Temple's bound with a proved gap for a 12-site piece of the triangular lattice in the Hubbard model

The sites, with one orbital each, lie on a triangular grid:

 1   2   3   4   5   6
   7   8   9  10  11  12

The 21 nearest-neighbour bonds are 1–2–3–4–5–6, 7–8–9–10–11–12, 1–7, 2–7, 2–8, 3–8, 3–9, 4–9, 4–10, 5–10, 5–11, 6–11 and 6–12. The Hamiltonian is H = −t Σ hᵢⱼ + U Σ nᵢ↑nᵢ↓, where hᵢⱼ = Σσ (c†ᵢσ cⱼσ + h.c.) hops along a bond. Here t = 1 and U = 4, so energies are in units of t.

With five electrons and total spin 3/2, this finite lattice model has 5,148 multiplets, with energies E₀ ≤ E₁ ≤ …. We bound E₀ from both sides, using only products of the Hamiltonian with vectors.

Bounds are rounded outwards: lower ones (including Temple's ρ) down, and upper ones (the mean energies) up. Differences and percentages come from the printed numbers.

Temple's inequality says that a state with mean energy m and variance σ² gives E₀ ≥ m − σ²/(ρ − m), provided that m < ρ ≤ E₁. It follows from ⟨(H − E₀)(H − ρ)⟩ ≥ 0. A Ritz value for E₁ is an upper bound, so it can't serve as ρ. But the repulsion is positive, so no level Eⱼ falls as U grows, and at U = 0 all are known. The one-electron levels are −3.7357, −2.9939, −1.9173, −0.7147, 0.1521, 0.3126, 0.6742, 1, 1.4798, 1.6146, 2.0516 and 2.0767. Listing their occupations from the lowest up, the free quartets begin:

level | occupations | energy
E₀ | 2111 | −13.0973
E₁ | 1211 | −12.3555
E₂ | 21101 | −12.2305
E₃ | 211001 | −12.0700
E₄ | 2110001 | −11.7084
E₅ | 12101 | −11.4887

The free E₁ gives ρ = −12.356, but at U = 4 the best trial state has m = −12.1667297, which is above it. So start from E₄ ≥ −11.709 and raise U in steps, with the start and the steps planned from the numerical low spectrum up to the final U. Eⱼ ≥ x means that at most j levels lie below x, so finding i of them in a window under x leaves at most j − i below the window, there and at all larger U. Residuals verify each value to 10⁻⁴ (0.09 s in all, without the planning).

U | known | eigenvalues found below that | conclusion
1.25 | E₄ ≥ −11.709 | −11.7167 | E₃ ≥ −11.717
1.65 | E₃ ≥ −11.717 | −11.72593 | E₂ ≥ −11.727
2.4 | E₂ ≥ −11.727 | −11.7415 | E₁ ≥ −11.742

So ρ = −11.742 is valid at U = 4, whereas such a chain from E₂ or E₃ is estimated to end near −12.25 or −12.09. The trial states are Lanczos vectors grown from the free ground quartet, which has Σ⟨nᵢ↑nᵢ↓⟩ = 2×0.00557 + 2×0.02185 + 2×0.04550 + 2×0.04534 + 2×0.03275 + 2×0.01210 = 0.32622, and so m ≈ −13.0973 + 4×0.32622. The tridiagonal matrix begins with −11.79, −2.07, −3.41, −5.50, −3.33 on its diagonal and 1.88, 2.08, 3.65, 3.22 beside it. Lehmann's bound is Temple's for the vector of the same Krylov space that makes it highest. Widths are shares of the 0.374 that m gains in all.

Lanczos steps | m ≥ E₀ | σ² | ρ − m | Temple | width | Lehmann | width
0 | −11.792386 | 3.517 | 0.050386 | −81.6 | 18665% | −81.6 | 18665%
1 | −12.141 | 0.145 | 0.399 | −12.51 | 99% | −12.49 | 93%
2 | −12.158 | 0.0275 | 0.416 | −12.225 | 18% | −12.214 | 15%
3 | −12.164 | 0.0110 | 0.422 | −12.191 | 7.2% | −12.182 | 4.8%
4 | −12.1660 | 0.00354 | 0.4240 | −12.1744 | 2.2% | −12.1715 | 1.5%
6 | −12.16665 | 0.000347 | 0.42465 | −12.16747 | 0.22% | −12.16719 | 0.14%
8 | −12.166716 | 0.000058 | 0.424716 | −12.16686 | 0.039% | −12.166793 | 0.021%
10 | −12.1667297 | 0.000015 | 0.4247297 | −12.166766 | 0.0097% | −12.166747 | 0.0046%

Taking E₀ ≈ −12.1667297, after one step the upper bound is off by 0.026 and Temple's by 0.34. The inequality allows the admixed states to sit at ρ, 0.425 above E₀, while their typical excitation energy σ²/(m − E₀) is 0.145/0.026 ≈ 5.6. The numerical E₁ ≈ −11.475 in place of ρ would narrow Temple's last bracket by a factor of 1.63. Temple's last bound is −12.166766, and Lehmann's best gives −12.166747 ≤ E₀ ≤ −12.1667297. This quartet is nondegenerate, with the next at least 0.4247297 higher.